Two unequal rooms joined by two doors

The hard box 0 < x < 8, 0 < y < 8 has a thin hard wall at x = 6, open for 1 < y < 2 and 3 < y < 5. Bound the lowest levels of the continuum −∇².

Bounds, including those on the lowest level's shift, are rounded outwards (lower ones down, upper ones up). Gaps, percentages and the shift come from the printed numbers.

Without the wall, the first levels are π²/32 = 0.3084 and 5π²/64 = 0.7711. With the doors shut, the first is 25π²/576 = 0.42837. At energy E, the mode sin qy with q = mπ/8 has κ = √(q² − E), and with unit value at the wall and zero at both ends, its slope drops there by D = κ(coth 6κ + coth 2κ).

Weinstein's method lowers the levels by relaxing ψ = 0 on the wall to the single condition ∫gψ dy = 0. Take g = 1 on (0, 0.75), 4 on (0.75, 1), 6 on (2, 2.25), 4 on (2.25, 2.75), 10 on (2.75, 3), 12 on (5, 5.25) and 2 on (5.25, 8), so that G = ∫g sin qy dy = [1 + 3 cos(3q/4) − 4 cos(q) + 6 cos(2q) − 2 cos(9q/4) + 6 cos(11q/4) − 10 cos(3q) + 12 cos(5q) − 10 cos(21q/4) − 2 cos(8q)]/q. At E = 0.404:

m | κ | D | G | G²/D ≤
1 | 0.4997874i | −3.1532 | 10.8798 | −37.53
2 | 0.46136 | 1.099 | −0.173 | 0.03
3 | 0.9919 | 2.022 | 4.495 | 10.00
4 | 1.4365 | 2.882 | −1.575 | 0.87
5 | 1.858 | 3.718 | −4.590 | 5.67
6 | 2.2688 | 4.538 | −1.009 | 0.23
7 | 2.6744 | 5.349 | 7.493 | 10.50
8 | 3.0766 | 6.153 | 2.003 | 0.66
9 | 3.4767 | 6.953 | 0.452 | 0.03
10 | 3.875 | 7.750 | 0.699 | 0.07

The later terms add at most 8.19, for a total of at most −1.28. A negative total means that the constraint removes the one level below E, so λ₁ ≥ 0.404. From above, let ψ solve −∇²ψ = Eψ in each room. Across the doors it is piecewise linear, with 0 at the ends and 2 at 1.5, 6 at 3.5, 6 at 4 and 5 at 4.5. Its transform is F = [−4 sin(q) + 8 sin(3q/2) − 4 sin(2q) − 12 sin(3q) + 12 sin(7q/2) + 2 sin(4q) + 8 sin(9q/2) − 10 sin(5q)]/q². At E = 0.411:

m | κ | D | F | F²D ≤
1 | 0.50674i | −4.677 | 8.921 | −372.2
2 | 0.4537 | 1.088 | 1.101 | 1.4
3 | 0.9884 | 2.015 | −6.404 | 82.7
4 | 1.434 | 2.877 | 0.336 | 0.4
5 | 1.856 | 3.714 | 5.765 | 123.5
6 | 2.267 | 4.535 | 0.071 | 0.1
7 | 2.673 | 5.346 | −4.179 | 93.4
8 | 3.0755 | 6.151 | −1.216 | 9.1
9 | 3.4757 | 6.951 | 0.839 | 4.9
10 | 3.8743 | 7.749 | 0.057 | 0.1

The later terms add at most 51.1, for a total of at most −5.5. This has the sign of ∫|∇ψ|² − Eψ², so λ₁ ≤ 0.411. With several functions of each kind the sums become matrices, whose negative eigenvalues count the levels. The first row below starts afresh, with a constant g on each piece of wall and a single hat function in each door, and later rows subdivide these, most finely near the wall's tips.

functions g, ψ | λ₁ | λ₂ | λ₃ | λ₄ | λ₁'s gap/shift | time
3, 2 | 0.396 to 0.414 | 0.8811 to 0.8881 | 1.04 to 1.18 | 1.552 to 1.638 | 87% | 0.2 s
11, 8 | 0.4062 to 0.4091 | 0.8843 to 0.8862 | 1.126 to 1.144 | 1.620 to 1.629 | 14% | 0.2 s
22, 16 | 0.40730 to 0.40803 | 0.8851 to 0.8856 | 1.132 to 1.138 | 1.624 to 1.627 | 3.5% | 0.3 s
47, 36 | 0.407630 to 0.407693 | 0.8853 to 0.8854 | 1.134 to 1.136 | 1.625 to 1.626 | 0.30% | 0.7 s

The shift of λ₁ from the shut room is 0.02067 to 0.02074, and the table divides by the first. That is 17% of what removing the wall would give, with 38% of it open.